A lower bound from overlapping impurity models for s-indacene in the Hubbard model

The molecule is C₁₂H₈, with the SMILES C1=CC2=CC3=CC=CC3=CC2=C1. Its 12 carbons, numbered in that order, have one π orbital each, and the 14 bonds are 1–2–…–12, 1–12, 3–11 and 5–9. The Hamiltonian is H = −t Σ hᵢⱼ + U Σ nᵢ↑nᵢ↓, where hᵢⱼ = Σσ (c†ᵢσ cⱼσ + h.c.) hops along a bond. Here t = 1 and U = 1.5, so energies are in units of t.

We bound E₀, the lowest energy of this finite lattice model with 12 π electrons, by writing H as small impurity models plus free electrons.

Bounds are rounded outwards (lower ones down, upper ones up). Gaps and their percentages come from the printed numbers.

The Hückel levels are −2.438, −2, −1.303, −1.139, −0.618 (twice), 0, 0.820, 1.618 (twice), 1.757 and 2.303, so 12 free electrons close a shell below a gap of 0.618. The best determinant found gives −11.683 and a Lanczos vector of spin 0 over 853,776 determinants gives E₀ ≤ −12.110. The difference, 0.427, serves as the correlation energy.

Let P be the spin-summed density matrix of free electrons at a temperature τ. For τ = 0.1, the best of seven tried for single atoms, the chemical potential is −0.27 and the occupations, each rounded from its full value, are over 1.99 (×4), 1.94 (×2), 0.12 and under 0.01 (×5). In P, atom i is tied to just one other orbital, its bath fᵢ ∝ Σ Pᵢⱼcⱼ over j ≠ i. Since 1.5n↑n↓ = 0.75(n − 1)² + 0.75(n − 1), we take from H, for each atom, the two-orbital piece 0.75(nᵢ − 1)² − vΣσ(c†ᵢσfᵢσ + h.c.) + a(nᵢ − 1) + b(Σσ f†ᵢσfᵢσ − 1), with fᵢ normalized. What remains has no interaction, and the lowest energies of all the parts add up to a lower bound, although the fᵢ overlap. A piece's lowest energy is taken over all electron numbers. Below, fᵢ is row i of 100P, rounded and without its smallest entries, for the first of the equivalent atoms; v, a and b are tuned; and the slack is the piece's mean in the symmetry-averaged trial state less its bound.

atoms | fᵢ ∝ | v | a | b | energy ≥ | slack
1, 7 | 65c₂ + 65c₁₂ − 16c₄ − 16c₁₀ − 13c₃ − 13c₁₁ + 10c₅ + 10c₉ − 8c₇ | 0.64 | 0.51 | 0.62 | −0.9614 | 0.021
2, 6, 8, 12 | 65c₁ + 54c₃ + 23c₈ − 22c₆ − 21c₁₀ + 18c₄ − 17c₁₁ − 10c₅ + 5c₉ | 0.2 | 0.14 | 0.11 | −0.1735 | 0.082
3, 5, 9, 11 | 59c₄ + 54c₂ + 46c₁₁ − 18c₉ − 17c₁₂ − 13c₁ − 10c₆ + 10c₇ − 8c₅ + 5c₈ + 4c₁₀ | 0.61 | 0.45 | 0.6 | −0.9081 | 0.029
4, 10 | 59c₃ + 59c₅ − 21c₈ − 21c₁₂ + 18c₂ + 18c₆ − 16c₁ − 16c₇ − 10c₁₀ + 4c₉ + 4c₁₁ | 0.4 | −0.12 | −0.38 | −0.5242 | 0.032

The 12 pieces add up to at least −7.2976. H's one-body matrix less theirs has eigenvalues e = −2.054, −1.838, −0.679, −0.477, −0.475, −0.472, −0.471, −0.467, −0.404, −0.035, 0.353 and 0.559, and the remainder is Σ e(n − 1) over those orbitals. With 12 electrons Σ e(n − 1) is at least −5.531, so E₀ ≥ −5.531 − 7.2976 = −12.8286. The 12 pieces' slacks add up to 0.550, which is 77% of the 0.7186 between this and the upper bound. The pieces take so much hopping that the gap at the Fermi level shrinks from 0.618 to almost nothing in the remainder.

With P unrounded, τ sets how far the baths reach. A piece can also be a bond with its baths (orthogonalized to it and each other), any one-body terms and tuned shares of U. Each bound is found and verified in about 0.1 s for atoms and 0.5 s for bonds, and gaps are shares of the correlation energy.

τ | neighbours' share of Σ Pᵢⱼ², i ≠ j | E₀ ≥ from 12 atoms | gap | E₀ ≥ from 14 bonds | gap
0.1 | 83% | −12.799 | 161% | −12.436 | 76%
0.2 | 89% | −12.869 | 178% | −12.492 | 89%
0.3 | 92% | −12.881 | 181% | −12.528 | 98%
0.5 | 96% | −12.972 | 202% | −12.566 | 107%
0.7 | 98% | −13.089 | 229% | −12.596 | 114%
1 | 99% | −13.247 | 266% | −12.647 | 126%
2 | 99.9% | −13.465 | 317% | −12.711 | 141%

At τ = 0.1, the 20 connected triples with their baths (up to six orbitals, 30 s) give E₀ ≥ −12.213, a gap of 24%. Without baths, the bounds and gaps are −16.070 (927%) for atoms, −15.125 (706%) for bonds, −13.799 (396%) for triples and −13.062 (223%) for connected sets of four. At best, −12.213 ≤ E₀ ≤ −12.110. At other U, the best of those temperatures give:

U | best determinant | E₀ ≤ | τ | E₀ ≥ from atoms | gap | τ | E₀ ≥ from bonds | gap
0.5 | −14.7117 | −14.7583 | 0.1 | −14.8598 | 218% | 0.1 | −14.8011 | 92%
1 | −13.196 | −13.384 | 0.1 | −13.722 | 180% | 0.1 | −13.532 | 79%
2 | −10.191 | −10.940 | 0.3 | −12.059 | 149% | 0.1 | −11.515 | 77%
4 | −5.823 | −7.382 | 0.7 | −9.602 | 142% | 1 | −8.418 | 66%
8 | −2.982 | −4.173 | 2 | −6.276 | 177% | 2 | −4.985 | 68%